Testing a local energy checked on a grid for a well with exponential walls

(a) A particle on the line has H = −d²/dx² + V with V = (1/2)e^(−4x) + (1/4)e^(2x) (ħ²/2m = 1). E₀ is its lowest energy. Put y = e^(−x) > 0, so that y′ = −y and V = y⁴/2 + 1/(4y²). Let C be the least value of Hξ/ξ at y = 1, 2 and 3, where ξ > 0 has −ξ′/ξ = 3 − 3y. Prove or refute the claim E₀ ≥ C.
(b) As in (a), with V = (1/2)e^(−4x) + 2e^(2x) (which becomes y⁴/2 + 2/y²).

Bounds are rounded outwards (lower ones down, upper ones up). Gaps and percentages come from the rounded numbers as printed.

(a) The local energy is y⁴/2 + 1/(4y²) + 3y − (9y² − 18y + 9) = y⁴/2 − 9y² + 21y − 9 + 1/(4y²), with the values
  y = 1: 1/2 − 9 + 21 − 9 + 1/4 = 15/4
  y = 2: 8 − 36 + 42 − 9 + 1/16 = 81/16
  y = 3: 81/2 − 81 + 63 − 9 + 1/36 = 487/36
so C = 15/4 = 3.75. But at y = 1/2 it is 1/32 − 9/4 + 21/2 − 9 + 1 = 9/32, which is lower, so Barta's inequality with ξ does not give C.

Take ψ = φ = y³ e^(−4y), so that ψ′/φ = 4y − 3. Averaging over the normalized φ², ⟨yⁿ⁺¹⟩/⟨yⁿ⟩ = (n + 6)/8, so ⟨1/y²⟩ = 16/5, ⟨y⟩ = 3/4, ⟨y²⟩ = 21/32 and ⟨y⁴⟩ = 189/256. Then
  kinetic = ⟨16y² − 24y + 9⟩ = 21/2 − 18 + 9 = 3/2
  potential = ⟨y⁴/2 + 1/(4y²)⟩ = 189/512 + 4/5 = 2993/2560
and E₀ ≤ 3/2 + 2993/2560 = 6833/2560 < 2.670. That is less than C, so the claim is false.

A valid lower bound. For real W(x), integrating ‖ψ′ + Wψ‖² by parts gives H = A†A + U, with A = d/dx + W and U = V + W′ − W². As A†A ≥ 0, E₀ ≥ inf U, and a number lies under U if the difference can be written with no negative term. With W = ky² + by + a/y, U = (1/2 − k²)y⁴ − 2bky³ − (b² + 2k)y² − (2ak + b)y − 2ab + a/y + (1/4 − a²)/y², and inf U is largest near a = 0.500, b = −0.777 and k = −0.529. For W = −y²/2 − 13y/16 + 1/(2y),
  W′ = y² + 13y/16 + 1/(2y) and W² = y⁴/4 + 13y³/16 + 169y²/256 − y/2 − 13/16 + 1/(4y²)
  U = y⁴/4 − 13y³/16 + 87y²/256 + 21y/16 + 13/16 + 1/(2y)
  y(U − 19/8) = y⁵/4 − 13y⁴/16 + 87y³/256 + 21y²/16 − 25y/16 + 1/2 = (y − 3/4)²[(y − 3/2)²(y/4 + 1133/4096) + (147/4096)(y − 37/14)²] + 17y/4096 + 73/8192 ≥ 0
so E₀ ≥ 19/8 = 2.375.

So 2.375 ≤ E₀ ≤ 2.670, a gap of 15% of the zero-point energy (1.91). Numerically (uncertified) E₀ ≈ 2.5099. On the same scale the lower bound misses it by 7.1%, and the upper by 8.4%. C = 3.75 lies above the numerical E₀ by 65% of that scale.

(b) The local energy is y⁴/2 + 2/y² + 3y − (9y² − 18y + 9) = y⁴/2 − 9y² + 21y − 9 + 2/y², with the values
  y = 1: 1/2 − 9 + 21 − 9 + 2 = 11/2
  y = 2: 8 − 36 + 42 − 9 + 1/2 = 11/2
  y = 3: 81/2 − 81 + 63 − 9 + 2/9 = 247/18
so C = 11/2 = 5.5. But at y = 3/4 it is 81/512 − 81/16 + 63/4 − 9 + 32/9 = 24889/4608, which is lower, so Barta's inequality with ξ does not give C.

With W = ky² + by + a/y, U = (1/2 − k²)y⁴ − 2bky³ − (b² + 2k)y² − (2ak + b)y − 2ab + a/y + (2 − a²)/y², and inf U is largest near a = 1.41, b = −0.797 and k = −0.543. For W = −8y²/15 − 4y/5 + 7/(5y),
  W′ = 16y²/15 + 4y/5 + 7/(5y) and W² = 64y⁴/225 + 64y³/75 + 16y²/25 − 112y/75 − 56/25 + 49/(25y²)
  U = 97y⁴/450 − 64y³/75 + 32y²/75 + 172y/75 + 56/25 + 7/(5y) + 1/(25y²)
  y²(U − 23/4) = 97y⁶/450 − 64y⁵/75 + 32y⁴/75 + 172y³/75 − 351y²/100 + 7y/5 + 1/25 = y(y − 1)²[(y − 2)²(97y/450 + 259/720) + (289/3600)(y − 6/17)²] + (19/900)(y − 22/19)² + 2/171 ≥ 0
so E₀ ≥ 23/4 = 5.75. That exceeds C, so the claim is true here.

Upper bound. The mean energy of any trial state is at least E₀. Take ψ = φ = y^(11/3) e^(−10y/3), so that ψ′/φ = 10y/3 − 11/3. Averaging over the normalized φ², ⟨yⁿ⁺¹⟩/⟨yⁿ⟩ = (3n + 22)/20, so ⟨1/y²⟩ = 25/19, ⟨y⟩ = 11/10, ⟨y²⟩ = 11/8 and ⟨y⁴⟩ = 2387/800. Then
  kinetic = ⟨100y²/9 − 220y/9 + 121/9⟩ = 275/18 − 242/9 + 121/9 = 11/6
  potential = ⟨y⁴/2 + 2/y²⟩ = 2387/1600 + 50/19 = 125353/30400
and E₀ ≤ 11/6 + 125353/30400 < 5.957.

So 5.750 ≤ E₀ ≤ 5.957, a gap of 5.9% of the zero-point energy (3.49). Numerically (uncertified) E₀ ≈ 5.8671. On the same scale the lower bound misses it by 3.4%, and the upper by 2.6%. C = 5.5 lies below the numerical E₀ by 11% of that scale.